Borromean windows of AAAAB and its parts, in soft-core wells

Particles move in the three-dimensional continuum at zero total momentum, with H = Σkᵢpᵢ² + gΣxᵢⱼ v(rᵢⱼ), p = −i∇ and v(r) = 4 exp(−(r/0.3)²) − exp(−r²). Here k = ħ²/2m is 1 for A and 1/10 for B, and x is 0 for AA and 1 for AB. Like particles are bosons. For AAB, AAAB and AAAAB, numbered as written, bound the critical g above which H has negative spectrum. Which can be bound while none of their parts is?

Bounds are rounded outwards (lower ones down, upper ones up). The table's ratios come from the printed bounds, and are also rounded outwards.

Counting nodes at zero energy shows that p² + gv first binds at g₀ ∈ [3.2572, 3.2573]. So a pair binds at g₀(kᵢ + kⱼ)/x, which is in [3.582, 3.584] for AB.
If the kinetic energy T is at least Σaᵢⱼpᵢⱼ², with each pᵢⱼ conjugate to rᵢⱼ, then H ≥ 0 for g ≤ g₀ min(a/x). The naive shares (kᵢ + kⱼ)/(number of bodies − 1) drop each pair's overall motion, and Hall and Post's (kᵢ + kⱼ)(mᵢ + mⱼ)/Σm do not. Better still, take a simplex with squared edges Dᵢⱼ, put (Dⱼₗ − Dᵢₗ)/2Dᵢⱼ of each spectator's pₗ into pᵢⱼ, match T whenever pᵢ = −pⱼ and the rest vanish, and tune D until a is nearly proportional to x. Shares and their equations are exact rationals, used unrounded, and decimals of a/x are rounded down. In the other direction, a trial state has negative energy above g = ⟨T⟩/⟨−Σxv⟩.

AAB. For AB, the naive a/x = 11/20 gives 1.791, and Hall and Post's 1.008 gives 3.283. Edges D₁₂ = 61 and D₁₃ = 32 give p₁₂ = (p₁ − p₂)/2 and p₁₃ = (p₁ − p₃)/2 − (29/64)p₂. Matching needs
a₁₂ + 1.8169 a₁₃ ≈ 2
(1/4) a₁₂ + 1.0022 a₁₃ ≈ 1.1
so T ≈ 0.01060 p₁₂² + 1.095 (p₁₃² + p₂₃²). Now a/x ≥ 1.094, and nothing binds up to 3.563.

AAAB. For AB, the naive a/x = 11/30 gives 1.194, and Hall and Post's 0.9307 gives 3.031. Edges D₁₂ = 63 and D₁₄ = 33 give p₁₂ = (p₁ − p₂)/2 and p₁₄ = (p₁ − p₄)/2 − (5/11)(p₂ + p₃). Matching needs
(3/2) a₁₂ + (441/242) a₁₄ = 2
(1/2) a₁₂ + (243/242) a₁₄ = 11/10
so T = (1/160) (p₁₂² + p₁₃² + p₂₃²) + (1573/1440) (p₁₄² + p₂₄² + p₃₄²). Now a/x ≥ 1.092, and nothing binds up to 3.556.

AAAAB. For AB, the naive a/x = 11/40 gives 0.895, and Hall and Post's 0.8642 gives 2.814. Edges D₁₂ = 65 and D₁₅ = 34 give p₁₂ = (p₁ − p₂)/2 and p₁₅ = (p₁ − p₅)/2 − (31/68)(p₂ + p₃ + p₄). Matching needs
2 a₁₂ + 1.8274 a₁₅ ≈ 2
(3/4) a₁₂ + 1.0058 a₁₅ ≈ 1.1
so T ≈ 0.002361 (p₁₂² + p₁₃² + p₁₄² + p₂₃² + p₂₄² + p₃₄²) + 1.092 (p₁₅² + p₂₅² + p₃₅² + p₄₅²). Now a/x ≥ 1.091, and nothing binds up to 3.553.

Sums of correlated Gaussians (their number and time in brackets) give upper bounds. A cluster also has negative spectrum once any part of it does, which gives the better upper bound 3.584 for AAB (from AB), 3.584 for AAAB (from AB) and 3.584 for AAAAB (from AB). The last column is the critical g relative to the g at which one of the cluster's pairs first binds, so it is at most 1.
cluster | critical g ≥ | ≤, small basis | ≤, large basis | ratio
AAB | 3.563 | 3.652 (8, 0.2 s) | 3.586 (32, 1.0 s) | [0.994, 1.000]
AAAB | 3.556 | 3.678 (6, 0.2 s) | 3.591 (28, 2.2 s) | [0.992, 1.000]
AAAAB | 3.553 | 3.721 (6, 1.1 s) | 3.591 (28, 32 s) | [0.991, 1.000]
For AAB no window below the pair's 3.582 is proved. For AAAB no window below the pair's 3.582 is proved. For AAAAB no window below the pair's 3.582 is proved.